Exactly solvable pieces for the spin-1/2 Heisenberg model on a modulated honeycomb lattice, J = (1/2, 3/4, 1)

Spins 1/2 sit on an infinite honeycomb lattice with a periodic pattern of couplings. Its 2D cell has eight sites (A1 to A6, B1, B2), and B1(−1,1) is B1 shifted by (−1,1) cells. Each cell's twelve bonds form three symmetry classes:
class 1, J₁ = 1/2: A1–A3, A2–A4, A5–A6 (making dimers)
class 2, J₂ = 3/4: A1–A2, A3–A6, A4–A5 (making dimers)
class 3, J₃ = 1: A1–B2, A2–B1, A3–B1(−1,1), A4–B2(0,−1), A5–B1(−1,0), A6–B2(−1,0) (making three-arm stars)
H = Σ J Sᵢ·Sⱼ counts each bond once, with ħ = 1. Bound the ground-state energy per site, e.

Decimal bounds are rounded outwards (lower ones down, upper ones up). Gaps and percentages come from the printed numbers.

Let cₖ be the mean of ⟨S·S⟩ over class k. The classes have 3/8, 3/8 and 3/4 bonds per site, so e = (3/16)c₁ + (9/32)c₂ + (3/4)c₃. An operator inequality on a small piece, averaged over its symmetry copies, constrains c₁, c₂ and c₃ in any state. Minimizing e under such constraints gives a lower bound. A piece's sites are numbered as listed, and a sum of spins shares its letter with its quantum number.

Single bonds allow −3/4 ≤ c₁, c₂, c₃ ≤ 1/4, so e ≥ −117/128, with the optimum c = (−3/4, −3/4, −3/4).

Stars.
(a) On the two-arm star {A1, A2, B2}, K = S₂+S₃ and T = S₁+K give S₁·K = (1/2)T(T+1) − (1/2)K(K+1) − 3/8, with minimum −1 at (K, T) = (1, 1/2) (next 0 at (0, 1/2), then 1/2 at (1, 3/2)). Its bonds 1–2 (class 2) and 1–3 (class 3) give c₂ + c₃ ≥ −1, which the last optimum's −3/2 violates.
(b) On the three-arm star {B1, A2, A5(1,0), A3(1,−1)}, K = S₂+S₃+S₄ and T = S₁+K give S₁·K = (1/2)T(T+1) − (1/2)K(K+1) − 3/8, with minimum −5/4 at (K, T) = (3/2, 1) (next −3/4 at (1/2, 0), then 1/4 at (1/2, 1)). Its three bonds of class 3 give 3c₃ ≥ −5/4, which the last optimum's −9/4 violates.
(c) The three-arm star {A1, A2, A3, B2} has the levels of (b). Its bonds 1–3 (class 1), 1–2 (class 2) and 1–4 (class 3) give c₁ + c₂ + c₃ ≥ −5/4, which the last optimum's −9/4 violates.
By (a), (b) and (c), e = (3/32)(c₂ + c₃) + (5/32)(3c₃) + (3/16)(c₁ + c₂ + c₃) ≥ −3/32 − 25/128 − 15/64 = −67/128, now at c = (−1/4, −7/12, −5/12).

Trial states give upper bounds.
Put A2, A3, A5 and B2 down and A1, A4, A6 and B1 up in every cell. Then 3 of 3, 3 of 3 and 6 of 6 bonds are antiparallel, so c = (−1/4, −1/4, −1/4) and e ≤ −39/128 < −0.3046.
On each antiparallel bond, with i up and j down, now apply exp(−2iθ SˣᵢSʸⱼ), and write s = sin θ, u = cos θ. These gates commute, and a partner of spin S shortens a site's mean spin by u^(2S). Summing 2S over a site's partners gives m = 3. With g = uᵐ⁻¹, a gated bond's ⟨S·S⟩ is multiplied by gᵢgⱼ + s(gᵢ + gⱼ):
  c₁ = −(1/4)u⁴ − (1/2)su²
  c₂ = −(1/4)u⁴ − (1/2)su²
  c₃ = −(1/4)u⁴ − (1/2)su²
At s = 0.36, c ≈ (−0.34607, −0.34607, −0.34607) and e ≤ −0.4217.
Or isolate the bonds {A1, B2} and {A2, B1} and the bonds {A3, A6} and {A4, A5}, repeated in every cell. Rotation-averaged ground states make all other bonds vanish. So e ≤ (−2 × 3/4 − 2 × 9/16)/8 = −21/64 < −0.3281.

Each row keeps the pieces above it, except in the last column. Gaps run from the exact fractions above to the −0.4217 of the gated state, relative to its magnitude.
pieces added | inequalities kept for these pieces (the strongest for each left side) | e ≥ | gap | e ≥ from these and single bonds
single bonds | 6 | −0.9141 | 117% | −0.9141
stars | 5 | −0.5235 | 24% | −0.5235
Of the inequalities kept in all rows together, two aren't printed above, as no bound in the table needs them.

So −0.5235 ≤ e ≤ −0.4217. The gated state leaves slack 0.3079 in (a), 0.2118 in (b) and 0.2118 in (c). Multiplied by 3/32, 5/32 and 3/16, that is 28%, 33% and 39% of the gap of 0.1018. With e ≤ −0.4217, the inequalities above force c₂ ≤ 0.112; −0.417 ≤ c₃ ≤ −0.208.

Varying J₂ alone also uses:
  c₁ + c₃ ≥ −1, from equal weights on the two-arm star {A1, A3, B2}
The bound is then a broken line:
J₂ | optimal c | e ≥
0 to 1/2 | (−7/12, −1/4, −5/12) | −27/64 − (3/32)J₂
1/2 to 2 | (−1/4, −7/12, −5/12) | −23/64 − (7/32)J₂